9 repelling beads joined by 12 springs

Classical beads a to i move in a plane. Each of the springs ab, ad, bc, bf, bi, cd, ce, ef, eh, fg, fi, gh has the energy r²/2, and each of the 36 pairs of beads adds 1/r², r being their distance. Springs can cross. Enclose the lowest energy E₀.

Bounds are rounded outwards (lower ones down, upper ones up), the best c down, and energies in other dimensions up. Gaps come from the printed bounds.

For any w > 0, 1/r² ≥ m(w) − wr²/2 with m = √(2w), and equality at w = 2/r⁴. Giving each pair a weight w leaves Σ m(w) plus a quadratic form in the positions, with the matrix Ω = L − L(w), where L is the springs' graph Laplacian and L(w) that of the weights. So Ω ⪰ 0 proves E₀ ≥ Σ m(w).

Equal weights. The degrees are 2, 4, 3, 2, 3, 4, 2, 2, 2, and det(λ − L) = λ(λ − 2)(λ − 3)(λ² − 6λ + 6)(λ⁴ − 13λ³ + 56λ² − 90λ + 38). Its lowest nonzero root, 0.6429, must cover the eigenvalue 9w of L(w), so w = 0.07143 (rounded down) and E₀ ≥ 13.60.

Paths. There are 12, 14, 8, 2 pairs at graph distances D = 1, 2, 3, 4. Try w = c/D⁴. By Cauchy–Schwarz a pair's r² is at most D times the sum of r² along a shortest path, so it loads each spring there by c/D³, shared equally among such paths. The loads, divided by c, are
bf ce: 1 + 3/8 + 3/27 + 1/64 = 1.5017
ab fg: 1 + 3/8 + (5/2)/27 + 1/64 = 1.4832
bc ef: 1 + 3/8 + (11/6)/27 + (1/2)/64 = 1.4507
cd eh: 1 + 2/8 + (5/2)/27 + 1/64 = 1.3582
bi fi: 1 + 2/8 + 1/27 = 1.287
ad gh: 1 + 1/8 + (7/6)/27 + (1/2)/64 = 1.176
Loads up to 1 keep Ω ⪰ 0, so c ≈ 0.6659. The unrounded c gives m ≈ 1.1540, 0.2885, 0.1282, 0.0721 and E₀ ≥ 19.05. Testing Ω directly allows c = 0.7392, for 20.07.

Free weights. E is convex in the Gram matrix of the beads, so its minimum in 8 dimensions is easy to find, and its unrounded distances give the best w, here rounded down.
pairs | D | r | w | m
ab fg | 1 | 1.372 | 0.563 | 1.06113
ad gh | 1 | 1.261 | 0.791 | 1.25778
bc ef | 1 | 1.369 | 0.568 | 1.06583
bf | 1 | 1.376 | 0.557 | 1.05546
bi fi | 1 | 1.268 | 0.773 | 1.24338
cd eh | 1 | 1.319 | 0.66 | 1.14891
ce | 1 | 1.369 | 0.568 | 1.06583
ac eg | 2 | 1.802 | 0.189 | 0.61482
af bg | 2 | 2.742 | 0.0353 | 0.26571
ai gi | 2 | 2.401 | 0.0601 | 0.34670
bd fh | 2 | 1.956 | 0.136 | 0.52154
be cf | 2 | 1.939 | 0.141 | 0.53104
ch de | 2 | 2.688 | 0.0383 | 0.27677
ci ei | 2 | 2.529 | 0.0488 | 0.31241
ae cg | 3 | 2.976 | 0.0255 | 0.22583
ag | 3 | 4.094 | 0.00711 | 0.11925
bh df | 3 | 3.055 | 0.0229 | 0.21401
dh | 3 | 4.003 | 0.00778 | 0.12474
di hi | 3 | 3.214 | 0.0187 | 0.19339
ah dg | 4 | 4.240 | 0.00618 | 0.11118
Ω has the diagonal 0.323, 1.204, 0.761, 0.319, 0.761, 1.204, 0.323, 0.319, 0.199, and exact elimination finds only the positive pivots 0.323, 0.612, 0.600, 0.04, 0.292, 0.300, 0.02, 0.001. So E₀ ≥ 21.146. Weights of 14 digits (<0.01 s) give 21.161851, and with the best of 150 descents in 2D,
21.161851 ≤ E₀ ≤ 21.161852.

Relative to the upper bound, the gap is 36% with equal weights, 10% with paths, 5.2% with the best c and under 0.0001% with free weights. The relaxed optimum spans 2 dimensions (numerically), with Σx² = 18.3, 6.43 along its principal axes. In 1D the best found is 33.299.